Lower bounds from smaller clusters, for charges (+2, −1, −1, −1) of masses (10, 3, 3, 1)

Four point charges move in continuous three-dimensional space, with H = Σ pᵢ²/2mᵢ + Σᵢ<ⱼ qᵢqⱼ/rᵢⱼ and ħ = 1. Particles 1 to 4 have charges +2, −1, −1, −1 and masses 10, 3, 3, 1. E is the bottom of the spectrum, at zero total momentum, with identical particles symmetric in space. Labels such as 12 name groups of particles. Bound E by splitting H.

Bounds are rounded outwards (lower ones down, upper ones up). Gaps, and percentages of them, come from the printed numbers.

If H is split into pieces, E is at least the sum of their ground energies. An attraction −g/r with kinetic energy νk²/2, where the momentum k is conjugate to the separation, has the ground energy −g²/(2ν). An isolated pair has ν = 1/mᵢ + 1/mⱼ:
attracting pairs | g | ν | energy alone
12, 13 | 2 | 13/30 | −60/13
14 | 2 | 1.1 | −20/11

Drop the repulsions (23, 24, 34) and divide each particle's kinetic energy equally among its attractions. Rounded down, the pairs get ν₁₂ = ν₁₃ = 11/30; ν₁₄ = 31/30, so E ≥ −½[2 × 4/(11/30) + 4/(31/30)] ≥ −12.845. Better, particle 1 gives 0.5 to 12 and 0.5 to 13. Then ν₁₂ = ν₁₃ = 0.3833; ν₁₄ = 1, and E ≥ −½[2 × 4/0.3833 + 4/1] ≥ −12.436.

At zero total momentum p₁ can be eliminated, and any combination Σcₙpₙ with cⱼ − cᵢ = 1 (and c₁ = 0) is conjugate to the separation of i and j. A semidefinite program picks
k₁₂ = p₂ + 0.116p₃ + 0.155p₄, ν₁₂ = 0.426
k₁₃ = 0.116p₂ + p₃ + 0.155p₄, ν₁₃ = 0.426
k₁₄ = 0.024p₂ + 0.024p₃ + p₄, ν₁₄ = 1.078
To three decimals, Σνk² is 0.432p₂² + 0.432p₃² + 1.098p₄² + 0.199p₂·p₃ + 0.199p₂·p₄ + 0.199p₃·p₄, and twice the kinetic energy is 0.433p₂² + 0.433p₃² + 1.1p₄² + 0.2p₂·p₃ + 0.2p₂·p₄ + 0.2p₃·p₄. Unrounded, the latter minus the former is positive semidefinite. So E ≥ −½[2 × 4/0.426 + 4/1.078] ≥ −11.245.

A triple can also keep part of a repulsion. Each takes a positive part of the kinetic form, which fixes its three ν (rounded here, with their shares of the isolated values; the rest of each is spent in triples that lack that pair). Its energy is at least inf (hφ)/φ for its Hamiltonian h and any φ > 0 (Barta). Here log φ is a polynomial of 255 terms in compactified distances, and Bernstein expansions verify the infimum. With optimized shares:
123: potential −1.54/r₁₂ − 1.54/r₁₃ + 1/r₂₃, with ν₁₂ = 0.3169 (73%), ν₁₃ = 0.3169 (73%), ν₂₃ = 0.4431 (66%). Its pair 12 alone would have −3.742, and the triple is above −4.9066.
124 (and likewise 134): potential −0.46/r₁₂ − 1/r₁₄ + 1/r₂₄, with ν₁₂ = 0.1164 (27%), ν₁₄ = 0.5500 (50%), ν₂₄ = 0.4703 (35%). Its pair 12 alone would have −0.9089, and the triple is above −0.9162.
So E ≥ −4.9066 − 2 × 0.9162 ≥ −6.739.

From above, the separately calculated fragments 123 + 4 give E ≤ −6.672, which 200 correlated Gaussians don't improve. Relative to that energy:
pieces | E ≥ | gap | seconds
pairs, equal shares | −12.845 | 93% | –
pairs, tuned shares | −12.436 | 86% | –
pairs, mixed momenta | −11.245 | 69% | 0.02
triples | −6.739 | 1.0% | 29
Thus −6.739 ≤ E ≤ −6.672, from the row for triples. Triples close 99% of the gap that pairs leave.

The rest is uncertified. The triples' own trial energies add up to −6.713, so up to about 39% of their gap comes from bounding them, and the rest from the splitting. With the repulsions dropped, the best triples would give about −11.2. The last column is the loss, relative to |E|, of the best splitting without that triple and its copies.
triple | loss without it
123 | 40%
124 (×2) | 27%